Grand potential of free fermions on the maple-leaf lattice at T = 1/2

The infinite maple-leaf lattice has sites A to F in each cell (r₁,r₂). The bonds are A–B, A–C, A–D, A–E(0,−1), A–F(0,−1), B–C, B–D(−1,0), B–E(−1,0), B–F(0,−1), C–D, C–E(−1,0), C–F, D–E, D–F, E–F and their translates, where a bare letter means cell 0. Spinless fermions hop with the one-particle matrix h, whose elements are −1 on every bond, with site energies 2 on A and 0 on B, C, D, E, F measured from the chemical potential. With Boltzmann's constant 1, bound W = 1/6 − T ln 2 − Ω, where Ω is the grand potential per site.

Bounds are rounded outwards (lower ones down, upper ones up), and the gaps between them come from the printed numbers.

Over h's eigenvalues ε, Ω = ⟨ε⟩/2 − T⟨ln 2cosh(ε/2T)⟩. So W is the mean of g(x) = (1/2) ln cosh(√x) over the spectrum of x = h². As a sum of T ln(1 + x/ν²) over Matsubara frequencies ν, g has derivatives of alternating sign. The absolute entries of h map the site weights (3, 2, 2, 2, 2, 2) to (16, 11, 11, 11, 11, 11), at most 11/2 times as much, so x ≤ 121/4.

Summing the squares in a row of hᵏ gives the diagonal of h²ᵏ.
At A, h²: 2² + 5×1² = 9; h⁴: 9² + 3×2² + 8×1² = 101; h⁶: 20² + 2×13² + 2×12² + 11² + 3×3² + 9×2² + 9×1² = 1219.
At B, C and F, h²: 5×1² = 5; h⁴: 5² + 5×2² + 8×1² = 53; h⁶: 12² + 2×11² + 10² + 9² + 6² + 5² + 3×4² + 4×3² + 8×2² + 7×1² = 751.
At D, h²: 5×1² = 5; h⁴: 5² + 6×2² + 8×1² = 57; h⁶: 13² + 2×12² + 11² + 9² + 6² + 3×4² + 4×3² + 8×2² + 8×1² = 819.
At E, h²: 5×1² = 5; h⁴: 5² + 6×2² + 8×1² = 57; h⁶: 13² + 12² + 2×11² + 10² + 6² + 5² + 2×4² + 3×3² + 9×2² + 8×1² = 819.

For k = 0, 1, …, the moments mₖ = ⟨xᵏ⟩ begin 1, 17/3, 187/3, 2555/3, 39355/3, 219359, 11694817/3, 217481701/3. The means of (121/4 − x)xᵏ begin 295/12, 1309/12, 12407/12, 151735/12, 2129647/12, 32848049/12.

A Gauss, Radau or Lobatto rule replaces the spectrum by a few weighted nodes with the same moments up to order K, fixing none, one or both ends of x's range as nodes. The others are the roots of a polynomial that is orthogonal under the weight which vanishes at those ends. The rule integrates a Hermite interpolant of g, whose remainder has one sign, so rules with a node at 0 give lower bounds and the others upper bounds.
K = 1: Lobatto gives (295/363) g(0) + (68/363) g(121/4), so W ≥ 0.450.
   Gauss gives g(17/3), so W ≤ 0.848.
K = 2: Radau gives (16/33) g(0) + (17/33) g(11), so W ≥ 0.676.
   Radau gives 0.9524 g(1309/295) + 0.04763 g(121/4) ≈ 0.6800 + 0.1145, so W ≤ 0.795.
K = 3: Lobatto gives 0.4322 g(0) + 0.5541 g(9.478) + 0.01372 g(121/4) ≈ 0 + 0.661 + 0.033, so W ≥ 0.694.
   Gauss, from the roots of 136x² − 2243x + 4233, gives 0.7124003 g(2.173692) + 0.2875997 g(14.31895) ≈ 0.296458 + 0.444544, so W ≤ 0.742.
K = 4: Radau, from the roots of 1411x² − 31875x + 138560, gives 0.33117 g(0) + 0.50856 g(5.875) + 0.16027 g(16.72) ≈ 0 + 0.442 + 0.272, so W ≥ 0.714.
   Radau, from the roots of 973292x² − 14260531x + 22343733, gives 0.6569 g(1.784) + 0.33855 g(12.868) + 0.004574 g(121/4) ≈ 0.23300 + 0.49002 + 0.01099, so W ≤ 0.735.
K = 5: Lobatto, from the roots of x² − 20.2547x + 76.0620, gives 0.3018 g(0) + 0.4881 g(4.979) + 0.20837 g(15.275) + 0.001759 g(121/4) ≈ 0 + 0.3782 + 0.3350 + 0.0042, so W ≥ 0.7174.
   Gauss, from the roots of 206493x³ − 6020261x² + 42633523x − 42190233, gives 0.54462 g(1.1775) + 0.3705 g(9.281) + 0.08486 g(18.70) ≈ 0.1362 + 0.4364 + 0.1541, so W ≤ 0.7267.

Gaps are relative to the last row's midpoint, W ≈ 0.723, and some odd K are skipped.
K | W ≥ | W ≤ | gap/W
6 | 0.7213 | 0.7255 | 0.58%
7 | 0.7216 | 0.7234 | 0.25%
8 | 0.72223 | 0.72306 | 0.11%
10 | 0.72249 | 0.72268 | 0.026%
12 | 0.722540 | 0.722583 | 0.0059%
14 | 0.7225516 | 0.7225613 | 0.0013%
16 | 0.7225548 | 0.7225572 | 0.00033%
18 | 0.72255554 | 0.72255612 | 8.0×10⁻⁵%
These rules and 20 exact moments took 0.3 s. The high-temperature series begins 17/12 − 187/72 + 511/54 − 133807/3024 ≈ −35.97, with growing terms. At K = 8, knowing only x ≤ 121/2 gives W ≤ 0.72321, and having no ceiling W ≤ 0.72335, which multiply the gap by 1.2 and 1.3.

The derivatives of ½√x tanh(√x/2T) and of √x alternate too. At K = 18, the first gives the energy −0.7966283 ≤ ⟨H − μN⟩ ≤ −0.7966213 per site, hence for the entropy s = (⟨H − μN⟩ − Ω)/T, 0.211668 ≤ s ≤ 0.211684. The second gives −0.848 ≤ Ω ≤ −0.836 at T = 0.